Keeping one direction of a positive remainder for a linear-plus-quadratic potential in four dimensions

(a) A particle in four dimensions has H = −∇² + V with V = r² + 2r (ħ²/2m = 1). E₀ is its lowest energy. Compare V with a solvable potential, then improve that bound by the Cauchy–Schwarz inequality.
(b) E₀ is its lowest energy with angular momentum ℓ = 2. The rest is as in (a).
(c) E₀ is its lowest energy with angular momentum ℓ = 3. The rest is as in (a).

Bounds are rounded outwards (lower ones down, upper ones up). Percentages come from the rounded numbers as printed.

(a) The ground state has no node, so work among radial states. Here ∇²ψ = ψ″ + 3ψ′/r, with weight r³.

With the Coulomb potential V₀ = −6/r, H₀ has levels eₙ = −36/(2n + 3)². It has φ = e^(−2r) at energy e₀ = −4 and a gap Δ = 64/25 above it. The remainder P = V − V₀ − 35/4 is nonnegative,
  r(V − V₀ − 35/4) = r³ + 2r² − 35r/4 + 6 = (r − 7/6)²(r + 13/3) + 11/108 ≥ 0
and dropping it gives E₀ ≥ −4 + 35/4 = 19/4.

Keep instead P ≥ |Pφ⟩⟨Pφ|/⟨P⟩ and H₀ ≥ e₀ + Δ(1 − |φ⟩⟨φ|). Their sum exceeds e₀ by at least the lower eigenvalue δ of a 2 × 2 matrix on the span of φ and Pφ, with trace Δ + ⟨P²⟩/⟨P⟩ and determinant Δ⟨P⟩. Averaging over the normalized φ², ⟨rⁿ⁺¹⟩/⟨rⁿ⟩ = (n + 4)/4, so ⟨1/r²⟩ = 8/3, ⟨1/r⟩ = 4/3, ⟨r⟩ = 1, ⟨r²⟩ = 5/4, ⟨r³⟩ = 15/8 and ⟨r⁴⟩ = 105/32. Then
  ⟨P⟩ = ⟨r² + 2r − 35/4 + 6/r⟩ = 5/4 + 2 − 35/4 + 8 = 5/2
  ⟨P²⟩ = ⟨r⁴ + 4r³ − 27r²/2 − 23r + 1609/16 − 105/r + 36/r²⟩ = 105/32 + 15/2 − 135/8 − 23 + 1609/16 − 140 + 96 = 879/32
  trace = 64/25 + (879/32)/(5/2) = 5419/400 and determinant = 32/5
so E₀ ≥ 19/4 + δ = 19/4 + 5419/800 − √((5419/800)² − 32/5) > 5.240. From above, φ itself gives E₀ ≤ 19/4 + 5/2 = 29/4 = 7.25.

The state ψ = e^(−a²r²/2) has ⟨rⁿ⁺²⟩/⟨rⁿ⟩ = (n + 4)/(2a²) and ⟨r⟩ = 3√π/(4a), and kinetic energy 2a². So ⟨H⟩ = 2a² + 2/a² + 3√π/(2a), which has a minimum near a = 1.15, and a = 5/4 gives E₀ ≤ 25/8 + 32/25 + 6√π/5 = 881/200 + 6√π/5 < 6.532.

So 5.240 ≤ E₀ ≤ 6.532, a gap of 20% of the zero-point energy. Numerically (uncertified) E₀ ≈ 6.4659. On the same scale the lower bounds 4.750 and 5.240 miss it by 27% and 19%, and the upper bounds 7.250 and 6.532 by 12% and 1.0%. The projection recovers 29% of what dropping P lost.

(b) Writing ψ = r²Yf(r), with Y a spherical harmonic, makes f a radial function in 8 dimensions, with ∇²f = f″ + 7f′/r and weight r⁷.

With the Coulomb potential V₀ = −14/r, H₀ has levels eₙ = −196/(2n + 7)². It has φ = e^(−2r) at energy e₀ = −4 and a gap Δ = 128/81 above it. The remainder P = V − V₀ − 72/5 is nonnegative,
  r(V − V₀ − 72/5) = r³ + 2r² − 72r/5 + 14 = r(r − 3/2)² + 5(r − 5/3)² + r/60 + 1/9 ≥ 0
and dropping it gives E₀ ≥ −4 + 72/5 = 52/5.

Averaging over the normalized φ², ⟨rⁿ⁺¹⟩/⟨rⁿ⟩ = (n + 8)/4, so ⟨1/r²⟩ = 8/21, ⟨1/r⟩ = 4/7, ⟨r⟩ = 2, ⟨r²⟩ = 9/2, ⟨r³⟩ = 45/4 and ⟨r⁴⟩ = 495/16. Then
  ⟨P⟩ = ⟨r² + 2r − 72/5 + 14/r⟩ = 9/2 + 4 − 72/5 + 8 = 21/10
  ⟨P²⟩ = ⟨r⁴ + 4r³ − 124r²/5 − 148r/5 + 6584/25 − 2016/(5r) + 196/r²⟩ = 495/16 + 45 − 558/5 − 296/5 + 6584/25 − 1152/5 + 224/3 = 15317/1200
  trace = 128/81 + (15317/1200)/(21/10) = 173693/22680 and determinant = 448/135
so E₀ ≥ 52/5 + δ = 52/5 + 173693/45360 − √((173693/45360)² − 448/135) > 10.86. From above, φ itself gives E₀ ≤ 52/5 + 21/10 = 25/2 = 12.5.

The state f = e^(−a²r²/2) has ⟨rⁿ⁺²⟩/⟨rⁿ⟩ = (n + 8)/(2a²) and ⟨r⟩ = 35√π/(32a), and kinetic energy 4a². So ⟨H⟩ = 4a² + 4/a² + 35√π/(16a), which has a minimum near a = 1.11, and a = 6/5 gives E₀ ≤ 144/25 + 25/9 + 175√π/96 < 11.77.

So 10.86 ≤ E₀ ≤ 11.77, a gap of 7.8% of the height above the bottom of the well. Numerically (uncertified) E₀ ≈ 11.665. On the same scale the lower bounds 10.40 and 10.86 miss it by 11% and 6.9%, and the upper bounds 12.50 and 11.77 by 7.2% and 0.90%. The projection recovers 36% of what dropping P lost. Temple's inequality can't use this φ and this gap, because ⟨P⟩ ≥ Δ.

(c) Writing ψ = r³Yf(r), with Y a spherical harmonic, makes f a radial function in 10 dimensions, with ∇²f = f″ + 9f′/r and weight r⁹.

With the Coulomb potential V₀ = −18/r, H₀ has levels eₙ = −324/(2n + 9)². It has φ = e^(−2r) at energy e₀ = −4 and a gap Δ = 160/121 above it. The remainder P = V − V₀ − 67/4 is nonnegative,
  r(V − V₀ − 67/4) = r³ + 2r² − 67r/4 + 18 = r(r − 2)² + 6(r − 83/48)² + 23/384 ≥ 0
and dropping it gives E₀ ≥ −4 + 67/4 = 51/4.

Averaging over the normalized φ², ⟨rⁿ⁺¹⟩/⟨rⁿ⟩ = (n + 10)/4, so ⟨1/r²⟩ = 2/9, ⟨1/r⟩ = 4/9, ⟨r⟩ = 5/2, ⟨r²⟩ = 55/8, ⟨r³⟩ = 165/8 and ⟨r⁴⟩ = 2145/32. Then
  ⟨P⟩ = ⟨r² + 2r − 67/4 + 18/r⟩ = 55/8 + 5 − 67/4 + 8 = 25/8
  ⟨P²⟩ = ⟨r⁴ + 4r³ − 59r²/2 − 31r + 5641/16 − 603/r + 324/r²⟩ = 2145/32 + 165/2 − 3245/16 − 155/2 + 5641/16 − 268 + 72 = 825/32
  trace = 160/121 + (825/32)/(25/8) = 4633/484 and determinant = 500/121
so E₀ ≥ 51/4 + δ = 51/4 + 4633/968 − √((4633/968)² − 500/121) > 13.20. From above, φ itself gives E₀ ≤ 51/4 + 25/8 = 127/8 < 15.88.

The state f = e^(−a²r²/2) has ⟨rⁿ⁺²⟩/⟨rⁿ⟩ = (n + 10)/(2a²) and ⟨r⟩ = 315√π/(256a), and kinetic energy 5a². So ⟨H⟩ = 5a² + 5/a² + 315√π/(128a), which has a minimum near a = 1.10, and a = 1 gives E₀ ≤ 5 + 5 + 315√π/128 = 10 + 315√π/128 < 14.37.

So 13.20 ≤ E₀ ≤ 14.37, a gap of 8.3% of the height above the bottom of the well. Numerically (uncertified) E₀ ≈ 14.146. On the same scale the lower bounds 12.75 and 13.20 miss it by 9.9% and 6.7%, and the upper bounds 15.88 and 14.37 by 12% and 1.6%. The projection recovers 32% of what dropping P lost. Temple's inequality can't use this φ and this gap, because ⟨P⟩ ≥ Δ.